Quenched free energy of a disordered gas of trimers on a chain

Rods cover three consecutive sites of an infinite chain without overlapping. A step adds a site, with weight u if a rod starts there or v if it is empty. Steps are independently of type A with (u, v) = (1, 2), B with (u, v) = (2, 1) or C with (u, v) = (1, 1), with probabilities 1/2, 1/4 and 1/4. Bound γ = lim ⟨ln Z⟩/N = −βf per step.

Bounds are rounded outwards (lower ones down, upper ones up), and the gaps between them come from the printed numbers.

The state is how many further sites are already covered, 0, 1 or 2. From the old state (row) to the new (column), the transfer matrices are A = [2 0 1; 1 0 0; 0 1 0], B = [1 0 2; 1 0 0; 0 1 0] and C = [1 0 1; 1 0 0; 0 1 0].

By Jensen, averaging Z itself bounds γ from above: (1/2)A + (1/4)B + (1/4)C = [6 0 5; 4 0 0; 0 4 0]/4 has the characteristic polynomial 4λ³ − 6λ² − 5 and top eigenvalue 1.8609, so γ ≤ 0.6211. Multiplying each type's matrix by some c > 0 only adds ⟨ln c⟩ to γ, but can improve this annealed bound (Morita). Annealing shifts the types' frequencies to 0.5828, 0.2226 and 0.1946, and c = (4, 5, 6) counters that. It gives [27 0 24; 19 0 0; 0 19 0]/4, with eigenvalue 8.5862, and subtracting (1/2) ln 4 + (1/4) ln 5 + (1/4) ln 6 leaves γ ≤ 0.6068. Such weights on runs of 2 and 3 steps give 0.60639 and 0.60632. From below, ln Z is convex in the entries' logarithms, so each entry may be replaced by its geometric mean: [1.4142 0 1.1892; 1 0 0; 0 1 0] has eigenvalue 1.7867, and γ ≥ 0.5803.

End the product of matrices with the column e = (4, 2, 1), which doesn't change γ. A step M after the k steps W multiplies Z by a weighted mean of the ratios of WMe's components to We's, whatever came earlier. So the mean logarithms of the least and greatest ratio bound γ.
k = 0: Ae = (9, 4, 2): 2 to 9/4; Be = (6, 4, 2): 3/2 to 2; Ce = (5, 4, 2): 5/4 to 2. So (1/2) ln 2 + (1/4) ln(3/2) + (1/4) ln(5/4) ≤ γ ≤ (1/2) ln(9/4) + (1/2) ln 2, or 0.503 ≤ γ ≤ 0.753.
k = 1: AAe = (20, 9, 4): 2 to 9/4; ABe = (14, 6, 4): 3/2 to 2; ACe = (12, 5, 4): 5/4 to 2; BAe = (13, 9, 4): 2 to 9/4; BBe = (10, 6, 4): 3/2 to 2; BCe = (9, 5, 4): 5/4 to 2; CAe = (11, 9, 4): 2 to 9/4; CBe = (8, 6, 4): 3/2 to 2; CCe = (7, 5, 4): 5/4 to 2. So 0.503 ≤ γ ≤ 0.753.
k = 2: AAAe = (44, 20, 9): 11/5 to 9/4; AABe = (32, 14, 6): 3/2 to 8/5; AACe = (28, 12, 5): 5/4 to 7/5; ABAe = (30, 13, 9): 15/7 to 9/4; ABBe = (24, 10, 6): 3/2 to 12/7; ABCe = (22, 9, 5): 5/4 to 11/7; ACAe = (26, 11, 9): 13/6 to 9/4; ACBe = (20, 8, 6): 3/2 to 5/3; ACCe = (18, 7, 5): 5/4 to 3/2; BAAe = (28, 20, 9): 28/13 to 9/4; BABe = (22, 14, 6): 3/2 to 22/13; BACe = (20, 12, 5): 5/4 to 20/13; BBAe = (21, 13, 9): 21/10 to 9/4; BBBe = (18, 10, 6): 3/2 to 9/5; BBCe = (17, 9, 5): 5/4 to 17/10; BCAe = (19, 11, 9): 19/9 to 9/4; BCBe = (16, 8, 6): 3/2 to 16/9; BCCe = (15, 7, 5): 5/4 to 5/3; CAAe = (24, 20, 9): 24/11 to 9/4; CABe = (18, 14, 6): 3/2 to 18/11; CACe = (16, 12, 5): 5/4 to 16/11; CBAe = (17, 13, 9): 17/8 to 9/4; CBBe = (14, 10, 6): 3/2 to 7/4; CBCe = (13, 9, 5): 5/4 to 13/8; CCAe = (15, 11, 9): 15/7 to 9/4; CCBe = (12, 8, 6): 3/2 to 12/7; CCCe = (11, 7, 5): 5/4 to 11/7. So 0.542 ≤ γ ≤ 0.639.

Gaps are relative to the plain annealed bound's excess over the last row's midpoint, 0.0148.
k | sequences | γ ≥ | γ ≤ | gap | time
2 | 27 | 0.542 | 0.639 | 655% | <0.01 s
3 | 81 | 0.583 | 0.629 | 311% | <0.01 s
4 | 243 | 0.597 | 0.625 | 189% | <0.01 s
5 | 729 | 0.6017 | 0.6096 | 53% | <0.01 s
6 | 2,187 | 0.6021 | 0.6086 | 44% | 0.01 s
7 | 6,561 | 0.6055 | 0.6076 | 14% | 0.04 s
8 | 19,683 | 0.6057 | 0.6071 | 9.5% | 0.1 s
10 | 177,147 | 0.60616 | 0.60641 | 1.7% | 0.9 s

The periodic chain ABCA = [10 2 3; 4 1 1; 2 1 1] grows at 0.6104 per step, above γ. Long pure stretches, with eigenvalues 2.2056, 1.6956 and 1.4656, give 0.6231, above γ.